Zero-range trimers of two identical ¹³³Cs bosons and one ⁸⁸Sr atom

Two identical ¹³³Cs bosons and one ⁸⁸Sr atom are at rest in the continuum, with orbital angular momentum L = 0. Units are such that ħ²/2m = 88/133 and 1. The ¹³³Cs–⁸⁸Sr pairs alone have zero-range s-wave forces, which act only while the third particle's wave number q is below Λ = 1. The scattering length is a = −30, −100, −3000, ∞, 1000, 300 or 20. Enclose the trimers' energies E = −B.

Bounds and ranges are rounded outwards (lower ends down, upper ends up), with λ rounded up. Percentage excesses and successive ratios come from the printed bounds.

Counting levels. Below the dimer threshold, the number of levels under −B equals the number of eigenvalues above 1 of the Skorniakov–Ter-Martirosian kernel K(q, q′) on 0 < q < Λ (Birman–Schwinger). With k = ħ²/2m, a pair ij and its spectator l have kinetic energy κp² + νq², where κ = kᵢ + kⱼ and ν = kₗ + kᵢkⱼ/κ, and d(q) is the pair's inverse scattering amplitude. Passing a particle k from a pair κ to a pair κ′ contributes w/(π sin φ) times the Legendre function Q₀(z) = artanh(1/z), where sin φ = k/√(κκ′) and w counts the exchanges:
¹³³Cs–⁸⁸Sr has κ = 221/133 and ν ≈ 1.060, so d(q) = √(0.6378q² + 0.6018B) − 1/a;
w = 1 and sin φ ≈ 0.6018 give K ≈ 0.5289 Q₀[((221/133)q² + (221/133)q′² + B)/(2qq′)]/√(d(q) d(q′)).
These decimals are rounded, and everything is calculated from the unrounded κ, ν and sin φ.

Scale invariance. At B = 1/a = 0 and without the cut-off, K multiplies q^(is − 1/2) by 2w sinh(φs)/[s sin 2φ cosh(πs/2)]. At s = 0 and φ ≈ 0.64577 this becomes 2wφ/sin 2φ, which is at most λ = 1.344. It falls to 1 at s₀ ∈ [0.53214, 0.53215], so when every a is infinite there is an Efimov tower, with energy ratios tending to exp(2π/s₀) ≈ 1.342×10⁵. Since Q₀ is positive and falls as B grows, Schur's test rules out levels below −B if d(q) ≥ λq√(ν/κ) for all q < Λ. Take a = 300, where the threshold is at B ≈ 1.846×10⁻⁵. The worst q is Λ, so B ≤ κ(λΛ√(ν/κ) + 1/a)² − νΛ² ≤ 0.867.

Sharper tests. A trace of K² or K⁴ below 1 also excludes levels. For two-sided bounds, K is interpolated at n Gauss points on each of about 9 panels (more at shallower depths). Analyticity bounds the error in the Hilbert–Schmidt norm by a δ ∝ 3⁻ⁿ, and no eigenvalue moves by more. For the lowest level:
test | B ≥ | B ≤ | its excess over the best lower bound | time
Schur's test | – | 0.867 | 1.8×10⁵% | <0.01 s
tr K² < 1 | – | 0.00159 | 228% | 0.03 s
tr K⁴ < 1 | – | 0.000576 | 19% | 0.03 s
n = 7, δ ≈ 0.21 | 2.0×10⁻⁵ | 0.013 | 2584% | 0.07 s
n = 10, δ ≈ 0.0080 | 0.00041 | 0.00056 | 16% | 0.04 s
n = 14, δ ≈ 9.8×10⁻⁵ | 0.0004835 | 0.0004853 | 0.19% | 0.07 s
n = 19, δ ≈ 4.0×10⁻⁷ | 0.000484396 | 0.000484408 | 0.0025% | 0.1 s
At that level K's largest eigenvalues in size are about 1.000, 0.480, 0.206, 0.089 and 0.040; all but the 1 are slack in the traces. As the depth below threshold shrinks, the three highest eigenvalues rise (uncertified; the trace runs over all, unrounded):
depth | first | second | third | tr K²
0.05 | 0.5575 | 0.1149 | 0.0243 | 0.3246
0.005 | 0.8141 | 0.2852 | 0.0940 | 0.7541
0.0005 | 0.9951 | 0.4746 | 0.2026 | 1.266
5×10⁻⁵ | 1.160 | 0.6774 | 0.3415 | 1.959
5×10⁻⁶ | 1.418 | 0.8851 | 0.4863 | 3.122
5×10⁻⁸ | 1.989 | 1.037 | 0.6032 | 5.546
5×10⁻¹⁰ | 2.111 | 1.053 | 0.6173 | 6.102

The spectrum, with n = 19 (14 for the last column) and up to five levels. Depths are measured from the threshold.
a | threshold B | depths of the levels | any other is shallower than
−30 | 0 | none found | 1×10⁻¹¹
−100 | 0 | none found | 1×10⁻¹¹
−3000 | 0 | [0.0001885, 0.0001886] | 1×10⁻¹¹
∞ | 0 | [0.00021149, 0.00021150]; [1.5755×10⁻⁹, 1.5758×10⁻⁹] | 1×10⁻¹¹
1000 | 1.662×10⁻⁶ | [0.0002836, 0.0002837]; [3.739×10⁻⁷, 3.740×10⁻⁷] | 2×10⁻¹⁰
300 | 1.846×10⁻⁵ | [0.0004659, 0.0004660]; [4.740×10⁻⁷, 4.742×10⁻⁷] | 2×10⁻⁹
20 | 0.004154 | [0.005838, 0.005839] | 4×10⁻⁷
At a = ∞ successive ratios lie in [1.342×10⁵, 1.343×10⁵], against the limit of about 1.342×10⁵. At a = −3000 the trimer is Borromean, as no pair binds.